11 repelling beads joined by 10 springs into a tree

Classical beads a to k move in three dimensions. Each of the springs ab, bc, bk, cd, cg, cj, de, df, gh, gi has the energy r²/2, and each of the 55 pairs of beads adds 1/r, r being their distance. Springs can cross. Enclose the lowest energy E₀.

Bounds are rounded outwards (lower ones down, upper ones up), the best c down, and energies in other dimensions up. Unless stated otherwise, gaps come from the printed bounds.

For any w > 0, 1/r ≥ m(w) − wr²/2 with m = (3/2)w^(1/3), and equality at w = 1/r³. Giving each pair a weight w leaves Σ m(w) plus a quadratic form in the positions, with the matrix Ω = L − L(w), where L is the springs' graph Laplacian and L(w) that of the weights. So Ω ⪰ 0 proves E₀ ≥ Σ m(w).

Equal weights. The degrees are 1, 3, 4, 3, 1, 1, 3, 1, 1, 1, 1, and det(λ − L) = λ(λ − 1)³(λ² − 4λ + 1)²(λ³ − 9λ² + 21λ − 11). Its lowest nonzero root, 0.2679, must cover the eigenvalue 11w of L(w), so w = 0.02435 (rounded down) and E₀ ≥ 23.91.

Paths. There are 10, 15, 18, 12 pairs at graph distances D = 1, 2, 3, 4. Try w = c/D³. By Cauchy–Schwarz a pair's r² is at most D times the sum of r² along a shortest path, so it loads each spring there by c/D², shared equally among such paths. The loads, divided by c, are
bc cd cg: 1 + 5/4 + 10/9 + 8/16 = 3.8611
cj: 1 + 3/4 + 6/9 = 2.4167
ab bk de df gh gi: 1 + 2/4 + 3/9 + 4/16 = 2.0833
Loads up to 1 keep Ω ⪰ 0, so c ≈ 0.2590. The unrounded c gives m ≈ 0.9561, 0.4781, 0.3187, 0.2390 and E₀ ≥ 25.33. Testing Ω directly allows c = 0.3761, for 28.69.

Free weights. E is convex in the Gram matrix of the beads, so its minimum in 10 dimensions is easy to find, and its unrounded distances give the best w, here rounded down.
pairs | D | r | w | m | r in 3D
ab bk de df gh gi | 1 | 1.267 | 0.492 | 1.18417 | 1.26–1.27
bc cd cg | 1 | 1.776 | 0.178 | 0.84378 | 1.78
cj | 1 | 1.273 | 0.484 | 1.17771 | 1.26
ac ce cf ch ci ck | 2 | 2.826 | 0.0443 | 0.53075 | 2.84
ak ef hi | 2 | 1.763 | 0.182 | 0.85006 | 1.73
bd bg dg | 2 | 3.026 | 0.036 | 0.49529 | 3.04
bj dj gj | 2 | 2.362 | 0.0759 | 0.63509 | 2.35
ad ag be bf bh bi dh di dk eg fg gk | 3 | 3.933 | 0.0164 | 0.38110 | 3.86–4.05
aj ej fj hj ij jk | 3 | 3.284 | 0.0282 | 0.45657 | 2.94–3.60
ae af ah ai eh ei ek fh fi fk hk ik | 4 | 4.748 | 0.00934 | 0.31589 | 4.37–4.93
Ω has the diagonal 0.183, 1.625, 2.716, 1.625, 0.183, 0.183, 1.625, 0.183, 0.183, 0.119, 0.183, and exact elimination finds only the positive pivots 0.183, 0.217, 0.452, 0.889, 0.002, 0.002, 0.06, 0.0008, 0.0005, 0.0004. So E₀ ≥ 31.043. Weights of 14 digits (0.01 s) give 31.056, and with the best of 150 descents in 3D,
31.056 ≤ E₀ ≤ 31.099.

Relative to the upper bound, the gap is 23% with equal weights, 19% with paths, 7.7% with the best c and 0.14% with free weights. The relaxed optimum spans 6 dimensions (numerically), with Σx² = 25.6, 25.6, 2.66, 1.55, 1.55, 1.55 along its principal axes. The trial has Σx² = 26.0, 26.0, 6.96. Of the gap, from unrounded values, 0.5% is the quadratic form Ω, and the tangents lose 99.5%, led by the rows of aj (66.3%), ae (23.3%) and ad (7.2%). The best energies found in 1D (41.695) and in 2D (31.471) obey the same bound.